Raising a lower bound a few pairs of Majorana operators at a time: one C–S π bond of the cation CC=[SH+]

The cation C₂H₅S⁺ (SMILES CC=[SH+], with its heavy atoms numbered from the left). Bond lengths in Å: C2–S 1.64. We keep 2 electrons in 2 localized RHF/cc-pVDZ orbitals, and freeze the other 30. Filled in the mean field: 1 = π(C2–S). Empty: 2 = π*(C2–S).

Let a_p and b_p remove an up and a down electron from orbital p, and E_pq = a_p†a_q + b_p†b_q. Then H = Σ h_pq E_pq + ½ Σ (pq|rs) (E_pq E_rs − δ_qr E_ps) is defined by these rounded integrals, with h_pq = h_qp and (pq|rs) = (qp|rs) = (rs|pq). Any others are set to zero. That can drop small repulsion integrals. With that and the rounding, this H is only a model of the active space. Energies are in millihartree.
h11 = −1100, h22 = −758, h12 = 36
(11|11) = 426, (11|22) = 367, (22|22) = 500
(12|12) = 87
(11|12) = −36, (22|12) = 83

Number the spin orbitals so that c_p = a_p and c_(p+2) = b_p. Take the Majorana operators x_j = c_j† + c_j and w_j = c_j† − c_j, the second without its usual factor of i, to keep everything real. They all anticommute, and x_j† = x_j, w_j† = −w_j, x_j² = 1 and w_j² = −1. The occupation of spin orbital j is (1 − x_j w_j)/2. Then H is the average of this sum and its image under the exchange of up and down, j ↔ j + 2:
−1303 + 563.5 x1w1 − 59.5 x1w2 + 59.5 w1x2 + 184.5 x2w2 + 140 x1w1x2w2 + 106.5 x1w1x3w3 − 18 x1w2x3w3 + 18 w1x2x3w3 + 183.5 x1w1x4w4 + 21.75 x1w2x3w4 − 43.5 x1w2w3x4 + 41.5 x1w2x4w4 + 21.75 w1x2w3x4 − 41.5 w1x2x4w4 + 125 x2w2x4w4

E₀ is the lowest energy of this finite-basis H for N↑ = 1 up and N↓ = 1 down electrons. ⟨H⟩ is linear in the moments, the expectation values of products of Majorana operators. As H is real, we can take the state to be real. Then products that are minus their own adjoint have moment zero, and so do those that change N↑ by an odd number. We also average the state over the exchange, so that images have the same moment. Minimizing ⟨H⟩ over all values of the moments that meet a chosen set of necessary conditions is a semidefinite program, and gives a lower bound (the moment or sum-of-squares hierarchy, or bootstrap).

The conditions that we impose are:
- Box bounds: every moment is within ±1.
- The square O†O has ⟨O†O⟩ ≥ 0 for every real combination O of the operators in a chosen basis, so that their moment matrix ⟨A†B⟩ is positive semidefinite. The basis can hold 1 and any product of two Majorana operators. The matrix has two blocks: mixed, for those that change N↑ by one, and same-spin, for the others. A moment enters the program when it first appears in H or in a condition, so a larger basis can bring new unknowns. So we test a candidate on the known part of its matrix, leaving out the operators whose products with it are new moments.
- Sum rules: ⟨(2N↑ − 2)P⟩ = ⟨(2N↓ − 2)P⟩ = 0 for every operator P that the basis can hold, where 2N↑ = 2 − x1w1 − x2w2 and 2N↓ = 2 − x3w3 − x4w4.

This H is small enough to diagonalize, so we do that first. To make a trial state, we take the main kets of the exact lowest state, and optimize and round their amplitudes. This trial state, which we don't normalize, gives an upper bound. Its kets give the occupations of the spin orbitals, whose creators stand in that order.
ψ = 50|1010⟩ − 6|0101⟩ + 2|0110⟩ + 2|1001⟩
Its energy is U ≈ −1784.874, and its correlation energy, counted from its first ket, is 10.9. By the gap we mean U minus the lower bound, and by a gain or loss a rise or fall of the lower bound. We also use E₀ to judge our progress and decide when to stop.

We start with these operators in the basis:
Block same-spin: 1, x1w1, x2w2, x3w3, x4w4
The bound is then −2099.

At each step we look for single operators or small groups that would rule out the current minimizer, and shortlist them, mainly by cheap estimates that use ψ. We try each candidate by solving again, and keep the one that raises the bound most per operator. Those that we show or work through are picked afterwards: the winner, and a sample that favours large gains and violations. Choices are made before rounding, and ties or very near ties are broken arbitrarily. Gains, losses and computed bounds follow from the rounded gaps, so a very small gain or loss shows as zero. Moments, matrix entries, weights and other diagnostics are each rounded from unrounded values, so they can disagree in the last digits, or show as zero when small. Numbers are computed in floating point unless they are called proved. Proved bounds are rounded outwards, and the windows between them come from the printed numbers, as do percentages. By the minimizer we mean the optimal moments, taken near their analytic centre if they aren't unique.

The dual solution is a certificate: it writes ⟨H⟩ as the bound plus nonnegative terms, such as weighted squares. A term's slack is its value in ψ, so the slacks add up to the gap and show where the bound, or ψ, falls short. In a tight certificate, an operator's square can therefore have a large weight only if the operator nearly annihilates ψ. A certificate's split into squares isn't unique, so squares that we quote in different places can come from different splits.

Step 1. The gap is 314. We try 22 candidates, and show 9.
Terms with most slack, taking at most one from each block: 59(1 − ⟨x1w2⟩) has 64; 59(1 + ⟨w1x2⟩) has 64.
(a) The minimizer has ⟨x1w2⟩ = 1 (−0.07 in ψ; coefficient −59.5 in ⟨H⟩, counting every term with this moment), ⟨x1w2x3w3⟩ = 1 (0.09 in ψ; coefficient −18 in ⟨H⟩) and ⟨x1w1⟩ = −1. For O = x1w2 − x3w3 − 1,
⟨O†O⟩ = 3 − 2⟨x1w2x3w3⟩ − 2⟨x1w2⟩ + 2⟨x1w1⟩ = 3.00 − 2.00 − 2.00 − 2.00 = −3.00, against 1.0 in ψ.
Adding x1w2 would constrain ⟨x1w2⟩, ⟨x1w2x3w3⟩ and ⟨x1w2x4w4⟩, whose box-bound terms have slack 64 + 27 + 27 = 118. It gains 160.
(b) The minimizer has ⟨w1x2⟩ = −1 (0.07 in ψ; coefficient 59.5 in ⟨H⟩) and ⟨w1x2x3w3⟩ = −1 (−0.09 in ψ; coefficient 18 in ⟨H⟩). For O = x1w1 + w3x4 + 1,
⟨O†O⟩ = 3 + 2⟨w1x2x3w3⟩ + 2⟨x1w1⟩ + 2⟨w1x2⟩ = 3.00 − 2.00 − 2.00 − 2.00 = −3.00, against 1.0 in ψ.
Adding w3x4 would constrain ⟨w1x2⟩, ⟨w1x2x3w3⟩ and ⟨w1x2x4w4⟩, whose box-bound terms have slack 64 + 27 + 27 = 118. It gains 160.
Gains from other candidates: x1w2, x3w4 and w3x4 → 224; w1x2 → 160; w1w2 → 95; x3x4 → 95; x3w4 → 160; w3w4 → 95; x1x4, w2w3 and w2x4 → 78.
We keep x1w2. The new certificate has x1w2 in the square of x4w4 + 0.91 x2w2 + 0.6 x1w2 − 2, with weight 50.

Step 2. The gap is 153.9. We try 22 candidates, and show 9.
(a) The minimizer has ⟨w1x2x3w3⟩ = −1 (−0.09 in ψ; coefficient 18 in ⟨H⟩), ⟨x1w2w3x4⟩ = 1 (0.23 in ψ; coefficient −43.5 in ⟨H⟩), ⟨w1x2⟩ = −0.30 (0.07 in ψ; coefficient 59.5 in ⟨H⟩), ⟨x1w1⟩ = −0.95 and ⟨x1w2⟩ = 0.30. For O = w3x4 + 0.9 x1w1 − 0.7 x1w2 + 0.8,
⟨O†O⟩ = 2.94 + 1.8⟨w1x2x3w3⟩ − 1.4⟨x1w2w3x4⟩ + 1.6⟨w1x2⟩ + 1.44⟨x1w1⟩ − 1.12⟨x1w2⟩ = 2.94 − 1.80 − 1.40 − 0.48 − 1.37 − 0.34 = −2.45, against 1.2 in ψ.
Adding w3x4 would constrain ⟨x1w2w3x4⟩, ⟨w1x2x3w3⟩ and ⟨w1x2x4w4⟩, whose box-bound terms have slack 33 + 27 + 27 = 87. It gains 61.4.
(b) For O = x3w3 + 0.8 w1x2 + 0.8,
⟨O†O⟩ = 2.28 + 1.6⟨w1x2x3w3⟩ + 1.6⟨x1w1⟩ + 1.28⟨w1x2⟩ = 2.28 − 1.60 − 1.52 − 0.38 = −1.22, against 0.68 in ψ.
Adding w1x2 would constrain ⟨w1x2x3w3⟩ and ⟨w1x2x4w4⟩, whose box-bound terms have slack 27 + 27 = 54. It gains 52.9.
Gains from other candidates: x1x2, w1w2 and x3w4 → 34.0; w1w2 → 11.2; x3x4 → 7.4; x1x3, x1w3 and w2x4 → 28.4; x1w3, x2x4 and w2x4 → 28.4; x1w3, w2x4 and w2w4 → 28.4; x1x4, x1w4 and w2w3 → 28.4.
We keep w3x4. The new certificate has w3x4 in the square of x2w2 − 0.87 w3x4 + 0.73 x1w2 − 1 + …, with weight 34, and its cross terms with w3x4 supply all of the coefficient 59.5 of ⟨w1x2⟩ in ⟨H⟩.

Step 3. The gap is 92.5. We try 22 candidates, and show 9.
Terms with most slack: the square of x2w2 + x4w4 + 0.86 x1w2 − 1.5 + … with weight 31 has 50; 22(1 + ⟨x1w2x3w4⟩) has 17.
(a) The minimizer has ⟨x1w2w3x4⟩ = 0.87 (0.23 in ψ; coefficient −43.5 in ⟨H⟩) and ⟨x2w2⟩ = 0.97. For O = x1w2 − 0.7 x1x2 − 0.7 w3x4,
⟨O†O⟩ = 1.98 − 1.4⟨x2w2⟩ − 1.4⟨x1w2w3x4⟩ = 1.98 − 1.36 − 1.22 = −0.60, against 0.30 in ψ.
Adding x1x2 gains 48.0.
(b) The minimizer has ⟨w1x2w3x4⟩ = −1 (−0.23 in ψ; coefficient 21.75 in ⟨H⟩) and ⟨x1w1⟩ = −0.97. For O = w1w3 + 0.7 x1w3 + 0.7 x2x4,
⟨O†O⟩ = 1.98 + 1.4⟨x1w1⟩ + 1.4⟨w1x2w3x4⟩ = 1.98 − 1.36 − 1.40 = −0.78, against 0.30 in ψ.
Adding x1w3, w1w3 and x2x4 gains 15.8.
Gains from other candidates: x1x2, w1x2 and x3w4 → 84.4; w1x2 → 2.4; w1w2 → 48.0; x3x4, x3w4 and w3w4 → 70.3; x3w4 → 2.4; w3w4 → 48.0; x1x4, x1w4 and w2x3 → 15.8.
We keep x1x2. To see why x1x2 and x1w2 go together, note that x1x2|1010⟩ = x1w2|1010⟩. So this ket of ψ is annihilated by x1x2 − x1w2. Its square averages to 0.063 in ψ, against 1.0 for x1x2 alone. The new certificate has x1x2 in the square of x2w2 + 0.93 x1w2 − 0.91 x1x2 − 1.39 + …, with weight 62.

Step 4. The gap is 44.5. We try 22 candidates, and show 9.
Terms with most slack: 22(1 + ⟨x1w2x3w4⟩) has 17; 22(1 + ⟨w1x2w3x4⟩) has 17; the square of x2w2 + 0.75 x1w2 − 0.75 x1x2 − 1.24 + … with weight 80 has 11.
(a) The minimizer has ⟨x1w2x3w4⟩ = −1 (−0.23 in ψ; coefficient 21.75 in ⟨H⟩), ⟨w1x2w3x4⟩ = −1 (−0.23 in ψ; coefficient 21.75 in ⟨H⟩), ⟨x1w2w3x4⟩ = 0.11 (0.23 in ψ; coefficient −43.5 in ⟨H⟩) and ⟨x1w1x2w2⟩ = −1. For O = x1w2 + w1x2 + x3w4 + w3x4,
⟨O†O⟩ = 4 + 4⟨x1w1x2w2⟩ + 2⟨x1w2x3w4⟩ + 4⟨x1w2w3x4⟩ + 2⟨w1x2w3x4⟩ = 4.00 − 4.00 − 2.00 + 0.44 − 2.00 = −3.56, against 0 in ψ.
Adding w1x2 and x3w4 would constrain ⟨x1w2x3w4⟩ and ⟨w1x2w3x4⟩, whose box-bound terms have slack 16.7 + 16.7 = 33.4. They gain 36.4, and separately they gain 22.3 and 22.3.
(b) The minimizer has ⟨x1w1⟩ = −0.95. For O = w1x2 + 0.7 x1x2 + 0.7 w3x4,
⟨O†O⟩ = 1.98 + 1.4⟨x1w1⟩ + 1.4⟨w1x2w3x4⟩ = 1.98 − 1.33 − 1.40 = −0.75, against 0.30 in ψ.
Adding w1x2 would constrain ⟨w1x2w3x4⟩, whose box-bound term has slack 16.7. It gains 22.3.
Gains from other candidates: x3x4 → 6.5; x3w4 → 22.3; x1x3, x1w3 and w2w4 → 13.9; x1w3, w1w3 and x2x4 → 13.9; x1x4, x1w4 and w2x3 → 13.9; x1x4, w1x4 and x2w3 → 13.9; x1w4, w1w4 and w2x3 → 13.9.
We keep w1x2. Note that w1x2|1010⟩ = −x1w2|1010⟩. So this ket of ψ is annihilated by w1x2 + x1w2. Its square averages to 0 in ψ, against 1.0 for w1x2 alone. The new certificate has w1x2 in the square of w1x2 + 0.91 x1w2 + 0.09 x1x2 + 0.03 w3x4 + …, with weight 408, and its cross terms with w1x2 supply all of the coefficient 21.75 of ⟨w1x2w3x4⟩ in ⟨H⟩.

Step 5. The gap is 22.15. We try 21 candidates.
Terms with most slack: 22(1 + ⟨x1w2x3w4⟩) has 17; the square of x1x2 − 0.68 x1w2 − 0.54 x2w2 + 0.93 + … with weight 87 has 5.
The off-diagonal moments that lower the minimizer's energy most, relative to ψ, are ⟨x1w2x3w4⟩ = −1 (−0.23 in ψ; coefficient 21.75 in ⟨H⟩), ⟨x1w2w3x4⟩ = 0.31 (0.23 in ψ; coefficient −43.5 in ⟨H⟩) and ⟨w1x2w3x4⟩ = −0.31 (−0.23 in ψ; coefficient 21.75 in ⟨H⟩).
As a check, we then solve for each operator not yet in block same-spin, with these gains: w1w2 → 0.00; x3x4 → 0.00; x3w4 → 14.06; w3w4 → 0.00.
The best of these is also the best of our candidates. We keep x3w4. Note that x3w4|1010⟩ = −w3x4|1010⟩. So this ket of ψ is annihilated by x3w4 + w3x4. Its square averages to 0 in ψ, against 1.0 for x3w4 alone. The new certificate has x3w4 in the square of x3w4 + 0.98 w3x4 − 0.04 x1x2 + 0.021 x1w2 + …, with weight 515, and its cross terms with x3w4 supply all of the coefficient 21.75 of ⟨x1w2x3w4⟩ in ⟨H⟩.

Step 6. The gap is 8.09.
Terms with most slack: the square of x1x2 − 0.54 x2w2 − 0.53 x1w2 + 0.9 + … with weight 85 has 7.4.
Off the diagonal, the energy is lowered most by ⟨x1w2w3x4⟩ = 0.39 (0.23 in ψ; coefficient −43.5 in ⟨H⟩), ⟨x1w2x3w4⟩ = −0.39 (−0.23 in ψ; coefficient 21.75 in ⟨H⟩) and ⟨w1x2w3x4⟩ = −0.39 (−0.23 in ψ; coefficient 21.75 in ⟨H⟩).
We find no single operator or small group that rules out the minimizer.
A larger group can help where its members can't. So when progress is slow, we may also add many of a block's operators at once, and repeatedly drop those that the certificate needs least. Of the groups along the way that are small enough for one step (never over 14) and keep over 15% of the gain that the pruning starts with, we take the one that gains most per operator. Blocks that lack fewer than four operators are left out. A dash means that the operators added gain too little to be worth pruning, or that pruning left no such group.
block | missing operators | gain from all | group left by pruning | its gain | per operator
mixed | 16 | 8.07 | x1x3, w1w3, x2w3, x2x4, w2w3, w2x4, w2w4 | 8.07 | 1.15
We keep x1x3, w1w3, x2w3, x2x4, w2w3, w2x4 and w2w4.

With 12 operators added, the bound is −1784.898 and the gap is 0.024. We stop here, because little is left to gain in this way.

Putting every allowed operator into the basis would leave a gap of 0.024.

For a proof in whole numbers, we take the conditions that we chose, and leave out operators or split blocks wherever that loses little. We then search for whole numbers near their sum-of-squares certificate for 1000⟨H⟩, by lattice reduction and simulated annealing, having found nothing good enough for 40⟨H⟩, 100⟨H⟩ or 400⟨H⟩. Each Gram matrix Z below is given by its lower triangle. It is positive semidefinite, since in Gaussian elimination every pivot is positive, and so Σ Z_AB ⟨A†B⟩ ≥ 0.

x1w2: 29754795
w1x2: 29752489 29750184
w3x4: −11231 −11499 1019506
x3w4: −10251 −10519 1019480 1019455
x4w4: 22506 22504 −1 0 18
Pivots: 29754795, 0.82, 931480, 1.0, 0.81

w2x4: 175012
x2x4: −94464 58491
w2w4: −85734 38759 49529
x1x3: −20481 0 21126 20224
w1w3: −21766 22374 0 −14615 19230
w2w3: −25442 20304 5874 −7244 12997 9647
x2w3: 31950 −22393 −10490 4257 −11665 −9302 9480
Pivots: 175012, 7503, 0.30, 392, 0.54, 0.95, 0.07

Sum rules: (2N↑ − 2)(−563500 + 63441169 x1w1 − 59500 x1x2 − 135827 x3w3 + 3512 x3w4 − 18000 w3x4 − 47599 x4w4)
Subtract the averages of all these from 1000⟨H⟩. For example, these coefficients of 1000⟨H⟩ split as follows:
⟨x1w2⟩: −59500 = −59500 (sum rules)
⟨w1x2⟩: 59500 = 119000 (mixed) − 59500 (sum rules)
⟨x1w2x3w4⟩: 21750 = −20502 (same-spin) + 42252 (mixed)
⟨x1w2w3x4⟩: −43500 = −43500 (same-spin)
⟨x1w2x4w4⟩: 41500 = 45012 (same-spin) − 3512 (sum rules)
⟨w1x2w3x4⟩: 21750 = −22998 (same-spin) + 44748 (mixed)
⟨w1x2x4w4⟩: −41500 = 45008 (same-spin) − 104508 (mixed) + 18000 (sum rules)
The remainder is 252598 + 2037231⟨x1w1x2w2⟩ − 97⟨x1w1x3w3⟩ + 74⟨x1w1x4w4⟩ − 117⟨x2w2x4w4⟩, which by the box bounds is at least −1784921.
So E₀ ≥ −1784921/1000. The computed bound was −1784.898, so this shorter proof gives up 0.023.

With the trial state, we have proved −1784.921 ≤ E₀ ≤ −1784.874, a window of 0.047, or 0.43% of ψ's correlation energy. Our earlier diagonalization gave E₀ ≈ −1784.898, so the lower bound is off by 0.023 and the upper by 0.024.